Temple and Lehmann bounds for the Morse potential in the s wave

In the continuum in three dimensions, H = −∇² + V(r) (ħ = 1, mass ½), with V(r) = 300(5e^(−2r) − 2e^(−r)). Bound the lowest level E with ℓ = 0, using N-term polynomials in r times r e^(−0.5r) or in r² times r e^(−0.125r²) as reduced radial functions. Errors are relative to the binding energy.

Bounds are rounded outwards (lower ones down, upper ones up), and Temple's parameter ρ is rounded down. Errors and the gap come from the printed numbers.

Temple's bound, E ≥ ⟨H⟩ − σ²/(ρ − ⟨H⟩) with σ² = ⟨H²⟩ − ⟨H⟩², follows from (H − E)(H − ρ) ≥ 0. It needs a ρ above ⟨H⟩ and no higher than the rest of this sector's spectrum. A validated node count allows ρ = −39.1. For reference, node counting gives −52.51 < E < −52.50. The tables give the N-term Ritz upper bound, that state's variance and Temple bound, and Lehmann's lower bound. Brackets give errors from the middle of the node count's interval.

For u = r e^(−0.5r), Hu/u = 1/r − 0.25 − 600e^(−r) + 1500e^(−2r). ⟨1/r⟩ = 1/2 = 0.5, ⟨e^(−r)⟩ = 1/8 = 0.125 and ⟨e^(−2r)⟩ = 1/27 ≈ 0.03703704, so ⟨H⟩ ≈ −19.1944. The square is 1/r² − 0.5/r + 0.0625 − 1200e^(−r)/r + 300e^(−r) + 3000e^(−2r)/r + 359250e^(−2r) − 1800000e^(−3r) + 2250000e^(−4r), so ⟨H²⟩ ≈ 0.5 − 0.3 + 0.1 − 150.0 + 37.5 + 166.7 + 13305.6 − 28125.0 + 18000.0 ≈ 3235 and σ² ≈ 2867. As ⟨H⟩ isn't below ρ, there is no lower bound yet.
With u normalized and ru added, the matrices of 1, H and H² are S ≈ [[1, 3], [3, 12]], H ≈ [[−19.1944, −56.6944], [−56.6944, −149.926]] and G ≈ [[3235.03, 2992.74], [2992.74, 5250.24]]. From the unrounded entries, Ritz's equation is λ² + 13.3642λ − 112.172 ≈ 0.
N | Ritz | its σ² | its Temple bound | Lehmann
1 | −19.1 (64%) | 2870 | none | none
2 | −19.2 (63%) | 3030 | none | none
3 | −25.3 (52%) | 1030 | none | none
4 | −32.7 (38%) | 531 | none | none
6 | −40.734 (22%) | 904.4 | −595 (1030%) | −541 (930%)
8 | −41.534 (21%) | 1277 | −567 (980%) | −429 (717%)
At N = 8 (0.1 s), the Ritz state's innermost 1% of probability carries 77% of σ², and its outermost 1% carries 1%.

For u = r e^(−0.125r²), Hu/u = 0.75 − 0.0625r² − 600e^(−r) + 1500e^(−2r). ⟨r²⟩ = 6, ⟨e^(−r)⟩ ≈ 0.1543716 and ⟨e^(−2r)⟩ ≈ 0.04180275, so ⟨H⟩ ≈ −29.5438. The square is 0.5625 − 0.09375r² + 0.00390625r⁴ − 900e^(−r) + 75r²e^(−r) + 362250e^(−2r) − 187.5r²e^(−2r) − 1800000e^(−3r) + 2250000e^(−4r), so ⟨H²⟩ ≈ 1 − 1 + 0.2 − 139 + 34 + 15143 − 12 − 28592 + 16797 ≈ 3231 and σ² ≈ 2358. As ⟨H⟩ isn't below ρ, there is no lower bound yet.
Adding r²u gives S ≈ [[1, 6], [6, 60]], H ≈ [[−29.5438, −171.837], [−171.837, −1169.12]] and G ≈ [[3231.28, 6981.64], [6981.64, 35647.4]]. From the unrounded entries, Ritz's equation is λ² + 36.6541λ + 208.839 ≈ 0.
N | Ritz | its σ² | its Temple bound | Lehmann
1 | −29.5 (44%) | 2360 | none | none
2 | −29.5 (44%) | 2600 | none | none
3 | −33.1 (37%) | 1110 | none | none
4 | −38.1 (27%) | 496 | none | none
6 | −45.19 (14%) | 192 | −76.8 (46%) | −73.3 (40%)
8 | −48.48 (7.7%) | 207 | −70.6 (34%) | −64.3 (22%)
At N = 8 (1.2 s), the Ritz state's innermost 1% of probability carries 56% of σ², and its outermost 1% carries 12%.

With ρ = −39.1, the tables give at best −64.3 ≤ E ≤ −48.48, a gap of 30%.